Be₂⁷⁺ at a bond length of 2.5, lowest δg state: bounding the mean square of z from both sides by a moment bootstrap

An electron moves around two fixed nuclei on the z axis: A, of charge 4, at z = −1.25, and B, of charge 4, at z = 1.25. Its distances are a from A and b from B. E is the lowest level with angular momentum 2 about the z axis. In atomic units, without the constant Coulomb energy between A and B,
  H = −∇²/2 + V, with V = −4/a − 4/b.
Take it as known from a trial state that E ≤ −2.36074. The trial state's other means are not bounds, however. The task is to bound the mean square of z in the exact state, without a basis set.

Use the prolate spheroidal coordinates λ = 2(a + b)/5 and μ = 2(a − b)/5, and let p = λ² − μ², so that λ ≥ 1, −1 ≤ μ ≤ 1 and V = −32λ/(5p). The lowest state is unique and has no nodes beyond those that its symmetry forces, so it is χ times a function of λ and μ that is even in μ, where χ = (x + iy)². As ∇²χ = 0, ∇²(χf) = χΔf, where Δf = ∇²f + 2∇χ·∇f/χ. Then
  |∇λ|² = 16(λ² − 1)/(25p), |∇μ|² = 16(1 − μ²)/(25p), ∇λ·∇μ = 0, Δλ = 96λ/(25p), Δμ = −96μ/(25p).
The quantity to bound is the mean of O = 25λ²μ²/16. In the trial state, which comes from a large variational calculation, this mean is about 1.03 (computed).

Let ψ be the lowest state, ⟨X⟩ the mean of X with weight |ψ|², and g = ∇ ln(ψ/χ). For any function f, ⟨f(H − E)⟩ = 0, which after integrating by parts reads
  ⟨f|g|²/2 + f(V − E) − Δf/4⟩ = 0.
For any vector field Y, integrating by parts gives
  ⟨Y·g + div Y/2⟩ = 0,
where div includes the weight |χ|², so that div(h∇v) = ∇h·∇v + hΔv. Here Y and ∇f must stay bounded near the charges, have no jumps, and grow at most like a power, so that no boundary term is left. The bootstrap keeps a few of these identities, forgets that they come from a wave function, and allows any probability distribution of the configuration and of g that satisfies them. The bound is the most extreme mean of any allowed distribution. An identity that this distribution already satisfies can't improve it alone. One that it violates may not either, if other distributions tie with it. To prove a bound, add the identities with multipliers, so that f and Y become sums. Completing the square in g gives
  ⟨f(V − E) − Δf/4 + div Y/2 − |Y|²/(2f)⟩ ≤ 0, provided that f ≥ 0.
As f ≥ 0, this stays true with E raised to −2.36074. Call the function in these brackets U. Then if O + U ≥ C everywhere, ⟨O⟩ ≥ C, and if O − U ≤ C everywhere, ⟨O⟩ ≤ C. “Proved” means that this was verified rigorously for all configurations by Bernstein subdivision. Proved bounds are rounded outwards. Limits are for ε → 0⁺, and a vanishing probability can still add to a mean that is large there. The distributions are rounded, so they meet even the kept identities only to within about 3% of their terms.

Each round scans a list of 26 simple identities for single additions, taking each f with its matching Y. It also looks for groups, by adding all the identities up to some degree and, if they gain, dropping the least useful in turn. It sets aside additions that gain too little, are numerically doubtful, or would bring more than 6 new identities or 14 in all. Of the rest it keeps the one with the largest estimate of ln(old gap/new gap)/(n + 1), even if another has a better bound. Here n is the number of identities added, and the gap is to the trial state's mean of O. Any other additions shown are picked afterwards, and only if their bounds are worse and don't nearly tie. The tests on the distributions also come afterwards, and play no part in the choice.

First the lower bound. Start with (1) and (2):
  (1) f = 1: ⟨|g|²⟩/2 − 32⟨λ/p⟩/5 − E = 0.
  (2) Y = ∇λ: ⟨∇λ·g⟩ + 48⟨λ/p⟩/25 = 0.
These alone give nothing beyond the range of O itself (computed).

Round 1. Some of the candidate identities:
  (3) Y = μ∇μ: ⟨μ∇μ·g⟩ + 8⟨1/p⟩/25 − 56⟨μ²/p⟩/25 = 0.
  (4) Y = μ²∇λ: ⟨μ²∇λ·g⟩ + 48⟨λμ²/p⟩/25 = 0.
Adding identities to those kept so far would give (computed):
  (3): no gain (meaning under about 1% of what is left to gain)
  (4): ⟨O⟩ ≥ 0.25
Keep (4). With f = 2.6 and Y = (6 + 4μ²)∇λ, ⟨O⟩ ≥ 0.22 is proved.
The allowed distribution with the smallest ⟨O⟩ is about this one (computed), which no wave function has:
  probability 0.928 at λ = 1.83, μ = 0 (in the midplane), with g = −2.31∇λ
  probability 0.072 at λ = 1.48, μ = 1 (on the axis, 0.60 from B), with g = −3.85∇λ

Round 2. Some of the candidate identities, tested on this distribution with E = −2.36074:
  (5) f = λ³: ⟨λ³|g|²⟩/2 + 24⟨λ/p⟩/25 − 96⟨λ³/p⟩/25 − 32⟨λ⁴/p⟩/5 − E⟨λ³⟩ = 0.
    Here the left side is 7.9 + 0.6 − 7.3 − 21.7 + 14.0 ≈ −6.5.
  (6) Y = λ³∇λ: ⟨λ³∇λ·g⟩ + 72⟨λ⁴/p⟩/25 − 24⟨λ²/p⟩/25 = 0.
    Here the left side is −6.47 + 9.79 − 1.02 ≈ 2.30.
  (7) Y = λμ∇μ: ⟨λμ∇μ·g⟩ + 8⟨λ/p⟩/25 − 56⟨λμ²/p⟩/25 = 0.
    Here the left side is 0 + 0.191 − 0.201 ≈ −0.010.
  (8) Y = λμ³∇μ: ⟨λμ³∇μ·g⟩ + 24⟨λμ²/p⟩/25 − 72⟨λμ⁴/p⟩/25 = 0.
    Here the left side is 0 + 0.086 − 0.258 ≈ −0.172.
  (3) as above.
    Here the left side is 0 + 0.108 − 0.135 ≈ −0.027.
  (9) f = λ: ⟨λ|g|²⟩/2 − 24⟨λ/p⟩/25 − 32⟨λ²/p⟩/5 − E⟨λ⟩ = 0.
    Here the left side is 2.54 − 0.57 − 6.79 + 4.26 ≈ −0.56.
  (10) Y = λ∇λ: ⟨λ∇λ·g⟩ + 56⟨λ²/p⟩/25 − 8⟨1/p⟩/25 = 0.
    Here the left side is −2.02 + 2.38 − 0.11 ≈ 0.25.
Adding identities to those kept so far would give (computed):
  (5) and (6): no gain
  (7): no gain
  (8): ⟨O⟩ ≥ 0.51
  (3): ⟨O⟩ ≥ 0.28
  (9) and (10): ⟨O⟩ ≥ 0.31
Keep (8). With f = 5.6 and Y = (13 + 7μ²)∇λ − 2λμ³∇μ, ⟨O⟩ ≥ 0.49 is proved.
The allowed distribution with the smallest ⟨O⟩ is about this one (computed), which no wave function has:
  probability 0.664 at λ = 1.83, μ = 0 (in the midplane), with g = −2.32∇λ
  probability 0.3 at λ = 1.68, μ = 0.58 (1.4 from B), with g = −2.74∇λ + 0.12∇μ
  probability 0.036 at λ = 1.68, μ = 0.62 (1.3 from B), with g = −2.8∇λ + 0.14∇μ

Round 3. Some of the candidate identities, tested on this distribution with E = −2.36074:
  (11) f = μ²: ⟨μ²|g|²⟩/2 − 8⟨1/p⟩/25 + 56⟨μ²/p⟩/25 − 32⟨λμ²/p⟩/5 − E⟨μ²⟩ = 0.
    Here the left side is 0.204 − 0.107 + 0.104 − 0.498 + 0.271 ≈ −0.026.
  (7) as above.
    Here the left side is 0.007 + 0.189 − 0.174 ≈ 0.022.
  (12) f = λ²: ⟨λ²|g|²⟩/2 + 8⟨1/p⟩/25 − 56⟨λ²/p⟩/25 − 32⟨λ³/p⟩/5 − E⟨λ²⟩ = 0.
    Here the left side is 4.4 + 0.1 − 2.3 − 11.9 + 7.5 ≈ −2.2.
  (9) as above.
    Here the left side is 2.47 − 0.57 − 6.70 + 4.20 ≈ −0.60.
  (10) as above.
    Here the left side is −1.99 + 2.34 − 0.11 ≈ 0.24.
  (3) as above.
    Here the left side is 0.004 + 0.107 − 0.104 ≈ 0.007.
Adding identities to those kept so far would give (computed):
  (11): ⟨O⟩ ≥ 0.53
  (9) and (10): ⟨O⟩ ≥ 0.58
  (7), (10) and (12): ⟨O⟩ ≥ 0.81
  (7): ⟨O⟩ ≥ 0.52
  (3): no gain
Keep (7), (10) and (12). Leaving one of them out would give, for example (computed):
  (7) and (12) alone: ⟨O⟩ ≥ 0.52
  (10) and (12) alone: ⟨O⟩ ≥ 0.67
With f = 26.217 + 0.43λ² and Y = (52.3 + 7.8λ + 14.5μ²)∇λ + (−14λμ − 0.8λμ³)∇μ, ⟨O⟩ ≥ 0.8 is proved.
One more round was tried, but did not end in a better proved bound.

Now the upper bound. Start with (1) and (2).
No bound is found with these alone, so the search first adds (13) and (14):
  (13) f = λ²μ²: ⟨λ²μ²|g|²⟩/2 − 8⟨λ²/p⟩/25 + 8⟨μ²/p⟩/25 − 32⟨λ³μ²/p⟩/5 − E⟨λ²μ²⟩ = 0.
  (14) Y = λ²μ²∇λ: ⟨λ²μ²∇λ·g⟩ + 64⟨λ³μ²/p⟩/25 − 16⟨λμ²/p⟩/25 = 0.
With f = 0.82 + 1.58λ²μ² and Y = (5 + 3λ²μ²)∇λ, ⟨O⟩ ≤ 8.4 is proved.
The allowed distribution with the largest ⟨O⟩ is about this one (computed), which no wave function has:
  probability 0.58 at λ = 3, μ = 1 (on the axis, 2.5 from B), with g = −2.13∇λ
  probability 0.42 at λ = 1/ε + 1, μ = 0 (far away, in the midplane), with g = −6.1∇λ
  probability 2ε at λ = 1 + ε, μ = 1 (at B), with g = −3.33∇λ

Round 1. Some of the candidate identities, tested on this distribution with E = −2.36074:
  (7) as above.
    Here the left side is 0 + 0.39 − 2.73 ≈ −2.34.
  (12) as above.
    Here the left side tends to +∞.
  (15) Y = λ²∇λ: ⟨λ²∇λ·g⟩ + 64⟨λ³/p⟩/25 − 16⟨λ/p⟩/25 = 0.
    Here the left side tends to −∞.
  (9) as above.
    Here the left side tends to +∞.
  (10) as above.
    Here the left side tends to −∞.
  (3) as above.
    Here the left side is 0 + 0.34 − 2.40 ≈ −2.06.
Adding identities to those kept so far would give (computed):
  (7): ⟨O⟩ ≤ 1.3
  (12) and (15): ⟨O⟩ ≤ 7.1
  (9) and (10): ⟨O⟩ ≤ 7.1
  (3): ⟨O⟩ ≤ 1.7
Keep (7). With f = 5.3 + 1.64λ²μ² and Y = (13 + 3λ²μ²)∇λ − 7.2λμ∇μ, ⟨O⟩ ≤ 1.34 is proved.
The allowed distribution with the largest ⟨O⟩ is about this one (computed), which no wave function has:
  probability 0.902 at λ = 1.8, μ = 0.28 (1.9 from B), with g = −2.41∇λ + 0.63∇μ
  probability 0.098 at λ = 2.53, μ = 1 (on the axis, 1.9 from B), with g = −2.04∇λ + 1.15∇μ
  probability 0.041ε at λ = 1 + ε, μ = 1 (at B), with g = −2.31∇λ + 1.04∇μ

Round 2. Some of the candidate identities, tested on this distribution with E = −2.36074:
  (3) as above.
    Here the left side is 0.030 + 0.104 − 0.137 ≈ −0.003.
  (8) as above.
    Here the left side is 0.004 + 0.102 − 0.200 ≈ −0.094.
  (9) as above.
    Here the left side is 2.53 − 0.56 − 6.79 + 4.42 ≈ −0.40.
  (10) as above.
    Here the left side is −2.10 + 2.38 − 0.10 ≈ 0.18.
Adding identities to those kept so far would give (computed):
  (3): no gain
  (8): ⟨O⟩ ≤ 1.15
  (9) and (10): ⟨O⟩ ≤ 1.21
Keep (8). With f = 1.07 + 2.664λ²μ² and Y = (2.8 + 6λ²μ²)∇λ + (−2λμ − 3λμ³)∇μ, ⟨O⟩ ≤ 1.148 is proved.
The allowed distribution with the largest ⟨O⟩ is about this one (computed), which no wave function has:
  probability 0.516 at λ = 1.5, μ = 0.5 (1.3 from B), with g = −2.4∇λ + 0.803∇μ
  probability 0.43 at λ = 2.26, μ = 0 (in the midplane), with g = −2.62∇λ
  probability 0.054 at λ = 2.87, μ = 1 (on the axis, 2.3 from B), with g = −2.27∇λ + 0.62∇μ

Round 3. Some of the candidate identities, tested on this distribution with E = −2.36074:
  (12) as above.
    Here the left side is 6.0 + 0.1 − 2.4 − 12.9 + 9.0 ≈ −0.2.
  (15) as above.
    Here the left side is −4.72 + 5.17 − 0.38 ≈ 0.07.
  (3) as above.
    Here the left side is 0.050 + 0.112 − 0.161 ≈ 0.001.
  (16) Y = λμ⁴∇λ: ⟨λμ⁴∇λ·g⟩ + 56⟨λ²μ⁴/p⟩/25 − 8⟨μ⁴/p⟩/25 = 0.
    Here the left side is −0.272 + 0.219 − 0.008 ≈ −0.061.
  (11) as above.
    Here the left side is 0.248 − 0.112 + 0.161 − 0.756 + 0.432 ≈ −0.027.
  (4) as above.
    Here the left side is −0.202 + 0.227 ≈ 0.025.
Adding identities to those kept so far would give (computed):
  (12) and (15): no gain
  (3): no gain
  (16): ⟨O⟩ ≤ 1.102
  (4) and (11): ⟨O⟩ ≤ 1.111
Keep (16). With f = 0.909 + 2.47λ²μ² and Y = (2.4 + 5.7λ²μ² − 0.9λμ⁴)∇λ + (−2λμ − 2.6λμ³)∇μ, ⟨O⟩ ≤ 1.105 is proved.
The allowed distribution with the largest ⟨O⟩ is about this one (computed), which no wave function has:
  probability 0.673 at λ = 2.13, μ = 0.22 (2.4 from B), with g = −2.51∇λ + 0.69∇μ
  probability 0.28 at λ = 1.33, μ = 0.6 (0.91 from B), with g = −2.37∇λ + 0.944∇μ
  probability 0.037 at λ = 2.7, μ = 1 (on the axis, 2.1 from B), with g = −2.2∇λ + 0.66∇μ
  probability 0.01 at λ = 6.4, μ = 0.5 (7.4 from B), with g = −2.31∇λ + 0.32∇μ

Round 4. Some of the candidate identities, tested on this distribution with E = −2.36074:
  (4) as above.
    Here the left side is −0.180 + 0.244 ≈ 0.064.
  (9) as above.
    Here the left side is 3.00 − 0.58 − 6.94 + 4.65 ≈ 0.13.
  (10) as above.
    Here the left side is −2.36 + 2.43 − 0.11 ≈ −0.04.
  (3) as above.
    Here the left side is 0.060 + 0.114 − 0.190 ≈ −0.016.
Adding identities to those kept so far would give (computed):
  (4): ⟨O⟩ ≤ 1.059
  (9) and (10): ⟨O⟩ ≤ 1.097
  (3): ⟨O⟩ ≤ 1.089
Keep (4). With f = 0.107 + 3.048λ²μ² and Y = (0.3 + 1.4μ² + 7.3λ²μ² − 1.4λμ⁴)∇λ + (−0.5λμ − 3.65λμ³)∇μ, ⟨O⟩ ≤ 1.061 is proved.

Together, 0.8 ≤ ⟨O⟩ ≤ 1.061.